Bounds on the magnetization curve of the spin-1 Heisenberg antiferromagnet on a bond-depleted triangular lattice, J = (1, 1, 1, 2/3)

Spins 1 sit on an infinite triangular lattice with 1/3 of its bonds removed. Its 2D cell has four sites (A1, A2, B1, B2), and A2(−1,0) is A2 shifted by (−1,0) cells. Each cell's eight bonds form four symmetry classes:
class 1, J₁ = 1: A1–B1, A1–B2, A2–B1, A2–B2 (making squares)
class 2, J₂ = 1: A1–A2(−1,0), A1–A2(0,−1) (making chains)
class 3, J₃ = 1: B1–B2 (making dimers)
class 4, J₄ = 2/3: B1–B2(−1,1) (making dimers)
H = Σ J Sᵢ·Sⱼ − h Σ Sᶻᵢ counts each bond once, with ħ = 1. Bound the ground-state energy per site e at every h ≥ 0, and the field h* at which all spins become polarized.

Decimal bounds and ranges are rounded outwards (lower ends down, upper ends up), the cone's coefficient of sin²θ up and its highest h down. Gaps and the trial energy's size come from the rounded bounds.

Let c₁, c₂, c₃, c₄ be the mean of ⟨S·S⟩ over each class, and m that of ⟨Sᶻ⟩, which by site letter is m = (1/2)m(A) + (1/2)m(B). Then e = c₁ + (1/2)c₂ + (1/4)c₃ + (1/6)c₄ − hm. A piece with total spin T has Tᶻ ≤ T, so any rising line under its levels, plotted against T, is an operator inequality in Tᶻ. Averaged over the piece's symmetry copies, it holds for these means in any state. S₁, S₂, … are a piece's spins as listed, and a sum of spins shares its letter with its quantum number.

The bond A1–B1 has levels −2, −1, 1 at T = 0, 1, 2, so c₁ ≥ max[−2, m(A) + m(B) − 2, 2m(A) + 2m(B) − 3].
The bond A1–A2(−1,0) likewise gives c₂ ≥ max[−2, 2m(A) − 2, 4m(A) − 3].
The bond B1–B2 likewise gives c₃ ≥ max[−2, 2m(B) − 2, 4m(B) − 3].
The bond B1–B2(−1,1) likewise gives c₄ ≥ max[−2, 2m(B) − 2, 4m(B) − 3].
(a) On the triangle {A2, B1, B2}, T = S₁+S₂+S₃ gives S₁·S₂ + S₁·S₃ + S₂·S₃ = (1/2)T(T+1) − 3. Its lowest level for each T is −3, −2, 0, 3 at T = 0, 1, 2, 3, and Tᶻ averages to m(A) + 2m(B). So
  2c₁ + c₃ ≥ max[−3, m(A) + 2m(B) − 3, 2m(A) + 4m(B) − 4, 3m(A) + 6m(B) − 6].
(b) On the 5-site piece {A1, A2(−1,0), A2(0,−1), B1, B2}, K = S₄+S₅, L = S₂+S₃+K and T = S₁+L give 2S₁·L + S₄·S₅ = T(T+1) − L(L+1) + (1/2)K(K+1) − 4. Its lowest level for each T is −6, −8, −9, −9, −1, 9 at T = 0, 1, 2, 3, 4, 5, and Tᶻ averages to 3m(A) + 2m(B). So
  4c₁ + 4c₂ + c₃ ≥ max[−9, 24m(A) + 16m(B) − 33, 30m(A) + 20m(B) − 41].
(c) On the square {A1, A2, B1, B2} (opposite corners first), K = S₁+S₂, L = S₃+S₄ and T = K+L give K·L = (1/2)T(T+1) − (1/2)L(L+1) − (1/2)K(K+1). Its lowest level for each T is −6, −5, −3, 0, 4 at T = 0, 1, 2, 3, 4, and Tᶻ averages to 2m(A) + 2m(B). So
  4c₁ ≥ max[−6, 2m(A) + 2m(B) − 6, 4m(A) + 4m(B) − 7, 6m(A) + 6m(B) − 9, 8m(A) + 8m(B) − 12].
(d) On the 5-site piece {B1, B2(−1,1), B2, A1, A2}, K = S₄+S₅, L = S₃+K, M = S₂+L and T = S₁+M give 2S₁·M + S₃·K = T(T+1) − M(M+1) + (1/2)L(L+1) − (1/2)K(K+1) − 3. Its lowest level for each T is −7, −9, −9, −8, 0, 10 at T = 0, 1, 2, 3, 4, 5, and Tᶻ averages to 2m(A) + 3m(B). So
  6c₁ + 2c₃ + 2c₄ ≥ max[−9, 2m(A) + 3m(B) − 11, 16m(A) + 24m(B) − 32, 20m(A) + 30m(B) − 40].

Minimizing e under these, with c₁ ≤ 1, c₂ ≤ 1, c₃ ≤ 1, c₄ ≤ 1, |m(A)| ≤ 1 and |m(B)| ≤ 1, gives a broken line:
h | optimal c₁, c₂, c₃, c₄ | optimal m(A), m(B) | e ≥
0 to 2/5 | −5/4, −5/4, 1, −7/4 | 3/8, 1/8 | −23/12 − (1/4)h
2/5 to 46/21 | −50/47, −57/47, 5/47, −133/94 | 37/94, 55/188 | −265/141 − (129/376)h
46/21 to 10/3 | −19/18, −11/9, 1/9, −25/18 | 7/18, 11/36 | −101/54 − (25/72)h
10/3 to 4 | −23/24, −17/12, 1/2, −1 | 7/24, 1/2 | −41/24 − (19/48)h
4 to 29/6 | −3/4, −1, 1/2, −1 | 1/2, 1/2 | −31/24 − (1/2)h
29/6 to 35/6 | −3/8, −1, 3/4, 0 | 1/2, 3/4 | −11/16 − (5/8)h
35/6 to 7 | −1/4, −1, 1, 1/3 | 1/2, 5/6 | −4/9 − (2/3)h
7 to 64/9 | 0, −1/3, 1, 1/3 | 2/3, 5/6 | 5/36 − (3/4)h
above 64/9 | 1, 1, 1, 1 | 1, 1 | 23/12 − h
As e is concave in h, and its slope is at least −1, only the corners need proof, each by a positive combination of the inequalities. For example:
  h = 0: e = (1/24)(−c₃) + (1/8)(4c₁ + 4c₂ + c₃) + (1/6)(3c₁ + c₃ + c₄) ≥ −1/24 − 9/8 − 3/4 = −23/12
  h = 4: e = (1/2)(c₂ − 2m(A)) + (1/12)(c₄ − 2m(B)) + (1/12)(c₄ − 4m(B)) + (1/4)(2c₁ + c₃ − 2m(A) − 4m(B)) + (1/2)(c₁ − m(A) − m(B)) ≥ −1 − 1/6 − 1/4 − 1 − 7/8 = −79/24
  h = 64/9: e = (1/9)(c₁ − 2m(A) − 2m(B)) + (1/2)(c₂ − 4m(A)) + (7/36)(−c₃) + (1/6)(c₄ − 4m(B)) + (4/9)(2c₁ + c₃ − 3m(A) − 6m(B)) ≥ −1/3 − 3/2 − 7/36 − 1/2 − 8/3 = −187/36

Trial states give upper bounds. In the cone state the spins have azimuth 0° at A1, 0° at A2, 135° at B1, 225° at B2, advancing by 150° and 210° per cell along the axes, and one polar angle θ. So e ≤ −1.2844 sin²θ + (23/12) cos²θ − h cos θ, which is least at cos θ ≈ 0.1562 h, up to 1.
State 1 has all spins up: c₁ = 1, c₂ = 1, c₃ = 1, c₄ = 1 and m = 1, so e ≤ 23/12 − h.

The pieces are added one at a time below. Gaps are relative to 1.284, the size of the trial energy at h = 0. The last column is what the inequalities allow once e is at most the trial energy, before that is rounded.
h | e ≥ from bonds | with (a) | with (b) | with (c) | with (d) | e ≤ | gap | m over its saturated value
0 | −3.834 | −3.084 | −2.334 | −2.209 | −1.917 | −1.284 (cone) | 49% | ≤ 0.51
2 | −3.834 | −3.084 | −2.667 | −2.584 | −2.566 | −1.596 (cone) | 76% | ≤ 0.71
4 | −3.917 | −3.417 | −3.417 | −3.292 | −3.292 | −2.533 (cone) | 59% | 0.15 to 0.86
6 | −4.917 | −4.500 | −4.500 | −4.445 | −4.445 | −4.095 (cone) | 27% | 0.40 to 0.99

Above h = 64/9 the lower bound equals the polarized state's energy, so h* ≤ 64/9. The cone is lower than that state up to h = 6.402. Small tilts εu, with u = 5, 5, −2, −2 on A1, A2, B1, B2 and reversed with each step along the first or second axis, do better. As Σ(uᵢ − uⱼ)² is 196, 200, 0 and 0 by class, they change a cell's energy by ε²/2 times hΣSᵢuᵢ² − ΣJSᵢSⱼ(uᵢ − uⱼ)² = 58h − 396, which is negative for h < 198/29. So 6.827 ≤ h* ≤ 7.112.